Order of two Bloch levels at N in a body-centred cubic lattice with space group Im3̄m

A particle in the infinite continuum has H = −∇² + V, with

V = C₁
C₁ = cos 3x cos y + cos 3x cos z + cyclic

Lengths are in units of a/2π and energies of (2πħ/a)²/2m, for a cube of side a. Reciprocal vectors G = (h, j, l) have integer entries with h + j + l even, and |G|² = h² + j² + l².

At Bloch vector k = (1/2, 1/2, 0), sector A is even under (x, y, z) → (y, x, z), and odd under (−y, −x, z) and (−x, −y, −z). Sector B is even under (−y, −x, z), (y, x, z) and (y, x, −z). Bound their lowest levels, E_A and E_B, and Δ = E_B − E_A. “+ cyclic” adds the two images, under x → y → z → x, of all the terms before it in its sum.

Bounds are rounded outwards (lower ones down, upper ones up), and each term in a sum's upper bound is rounded up. Percentages and bounds on Δ come from the printed numbers.

Term by term V ≥ −(1×6) = −6, and subdividing the cell proves V ≥ v = −3.38.

Sector A has symmetrized waves of kinetic energy 0.5, 2.5, 3.5, …, of which eight are needed.

function | kinetic energy t | mean square
f₁ = sin(x/2 + y/2) | 0.5 | 1/2
f₂ = sin(5x/2 + y/2) + sin(x/2 + 5y/2) | 6.5 | 1
f₃ = sin(5x/2 − y/2) cos z − sin(x/2 − 5y/2) cos z | 7.5 | 1/2
f₄ = sin(5x/2 − 3y/2) − sin(3x/2 − 5y/2) | 8.5 | 1
f₅ = sin(3x/2 + y/2) cos 3z + sin(x/2 + 3y/2) cos 3z | 11.5 | 1/2
f₆ = sin(7x/2 − y/2) − sin(x/2 − 7y/2) | 12.5 | 1
f₇ = sin(7x/2 + y/2) cos z + sin(x/2 + 7y/2) cos z | 13.5 | 1/2
f₈ = sin(7x/2 + 3y/2) + sin(3x/2 + 7y/2) | 14.5 | 1

C₁f₁ = −(1/4) f₂ − (1/2) f₃ − (1/4) f₄ + (1/2) f₅ + (1/4) f₆ + (1/2) f₇ + (1/4) f₈
Vf₁ = −0.25 f₂ − 0.5 f₃ − 0.25 f₄ + 0.5 f₅ + 0.25 f₆ + 0.5 f₇ + 0.25 f₈

So f₁ has energy θ = 0.5, and squared couplings (after normalization) w₂ = 0.25²×2 = 0.125, w₃ = 0.5² = 0.25, w₄ = 0.25²×2 = 0.125, w₅ = 0.5² = 0.25, w₆ = 0.25²×2 = 0.125, w₇ = 0.5² = 0.25 and w₈ = 0.25²×2 = 0.125. Orthogonal to f₁, H ≥ t + v ≥ 2.5 − 3.38 = −0.88. By the Schur complement, any E below −0.88 with Σ w/(t + v − E) ≤ θ − E is a lower bound. At E = −0.89 the sum is 0.125/4.01 + 0.25/5.01 + 0.125/6.01 + 0.25/9.01 + 0.125/10.01 + 0.25/11.01 + 0.125/12.01 ≤ 0.032 + 0.050 + 0.021 + 0.028 + 0.013 + 0.023 + 0.011 = 0.178, and θ − E = 1.39, so E_A ≥ −0.89. Temple's inequality gives nothing from f₁, since −0.88, the bound on the sector's second level, doesn't exceed θ. V averages 0 in f₃, so f₁ + u f₃ has energy (0.5 − u + 7.5 u²)/(1 + u²), and u = 0.071 gives E_A ≤ 0.47.

Sector B starts at t = 0.5, 1.5, 2.5, …, of which nine are needed.

function | t | mean square
g₁ = cos(x/2 + y/2) | 0.5 | 1/2
g₂ = cos(5x/2 + y/2) + cos(x/2 + 5y/2) | 6.5 | 1
g₃ = cos(5x/2 − y/2) cos z + cos(x/2 − 5y/2) cos z | 7.5 | 1/2
g₄ = cos(5x/2 − 3y/2) + cos(3x/2 − 5y/2) | 8.5 | 1
g₅ = cos(x/2 − y/2) cos 3z | 9.5 | 1/4
g₆ = cos(3x/2 + y/2) cos 3z + cos(x/2 + 3y/2) cos 3z | 11.5 | 1/2
g₇ = cos(7x/2 − y/2) + cos(x/2 − 7y/2) | 12.5 | 1
g₈ = cos(7x/2 + y/2) cos z + cos(x/2 + 7y/2) cos z | 13.5 | 1/2
g₉ = cos(7x/2 + 3y/2) + cos(3x/2 + 7y/2) | 14.5 | 1

C₁g₁ = (1/4) g₂ + (1/2) g₃ + (1/4) g₄ + g₅ + (1/2) g₆ + (1/4) g₇ + (1/2) g₈ + (1/4) g₉
Vg₁ = 0.25 g₂ + 0.5 g₃ + 0.25 g₄ + g₅ + 0.5 g₆ + 0.25 g₇ + 0.5 g₈ + 0.25 g₉

Here θ = 0.5, and w₂ = 0.25²×2 = 0.125, w₃ = 0.5² = 0.25, w₄ = 0.25²×2 = 0.125, w₅ = 1²/2 = 0.5, w₆ = 0.5² = 0.25, w₇ = 0.25²×2 = 0.125, w₈ = 0.5² = 0.25 and w₉ = 0.25²×2 = 0.125. E must stay below 1.5 − 3.38 = −1.88. At E = −1.89 the sum is 0.125/5.01 + 0.25/6.01 + 0.125/7.01 + 0.5/8.01 + 0.25/10.01 + 0.125/11.01 + 0.25/12.01 + 0.125/13.01 ≤ 0.025 + 0.042 + 0.018 + 0.063 + 0.025 + 0.012 + 0.021 + 0.010 = 0.216, and θ − E = 2.39, so E_B ≥ −1.89. Temple fails, as −1.88 ≤ θ. V averages 0 in g₅, so g₁ + u g₅ has energy (0.5 + u + 4.75 u²)/(1 + 0.5 u²), and u = −0.11 gives E_B ≤ 0.45.

So far −2.36 ≤ Δ ≤ 1.34, which leaves the order open. Now let P project on a sector's n functions of least kinetic energy, listed above or not. Ritz's upper bound ignores the rest. Schur's lower bound keeps the couplings to them, but lowers V to −3.38 among them. Aronszajn's lowers W = V + 3.38 ≥ 0 to WP(PWP)⁻¹PW, and also bounds the second level, which Temple's inequality needs.

sector | n | Ritz (upper) | Schur | Aronszajn | Temple | (upper − best lower)/splitting | time
A | 1 | 0.50 | −0.89 | −0.89 | no bound | 2623% | 4 ms
A | 3 | 0.50 | 0.27 | 0.29 | −1.81 | 396% | 5 ms
A | 7 | 0.48 | 0.29 | 0.30 | −0.32 | 340% | 5 ms
A | 16 | 0.392 | 0.350 | 0.352 | 0.128 | 75% | 6 ms
A | 37 | 0.36140 | 0.36086 | 0.36087 | 0.35229 | 1.0% | 10 ms
A | 84 | 0.360940 | 0.360915 | 0.360916 | 0.360326 | 0.045% | 25 ms
A | 185 | 0.36091790 | 0.36091787 | 0.36091787 | 0.36091673 | 5.7×10⁻⁵% | 92 ms
B | 1 | 0.50 | −1.89 | −1.89 | no bound | 4510% | 4 ms
B | 3 | 0.50 | 0.06 | 0.10 | no bound | 755% | 5 ms
B | 7 | 0.50 | 0.17 | 0.21 | −2.28 | 547% | 5 ms
B | 16 | 0.351 | 0.294 | 0.296 | −0.275 | 104% | 6 ms
B | 38 | 0.3090 | 0.3077 | 0.3078 | 0.2776 | 2.3% | 11 ms
B | 85 | 0.307980 | 0.307924 | 0.307925 | 0.305658 | 0.10% | 26 ms
B | 189 | 0.30792888 | 0.30792877 | 0.30792877 | 0.30792099 | 0.00021% | 0.1 s

Hence −0.05298913 ≤ Δ ≤ −0.05298899, and B is lower. Among all the levels at this k (uncertified), E_A is band 2 and E_B is band 1.

First-order perturbation theory gives Δ = 0, missing the splitting. Second order gives 0.5 − 0.125/6 − 0.25/7 − 0.125/8 − 0.25/11 − 0.125/12 − 0.25/13 − 0.125/14 ≈ 0.36652 for A, which is provably too high, by about 11% of |Δ|. For B it gives 0.5 − 0.125/6 − 0.25/7 − 0.125/8 − 0.5/9 − 0.25/11 − 0.125/12 − 0.25/13 − 0.125/14 ≈ 0.31097, which is provably too high, by about 5.7% of |Δ|.

Against E_B ≈ 0.308, at n = 7 the Ritz value, 0.501, is 0.193 too high and the Schur bound, 0.173, is 0.135 too low. The omitted part of the state has mean kinetic energy 9.2 and mean potential −0.1 (uncertified), where the bound assumes −3.38. Giving every omitted function the least of their kinetic energies, 6.5, makes the Schur bound −0.122, which multiplies its error by 3.2. Using the floor −6 instead makes the Schur bound −0.279, which multiplies its error by 4.3.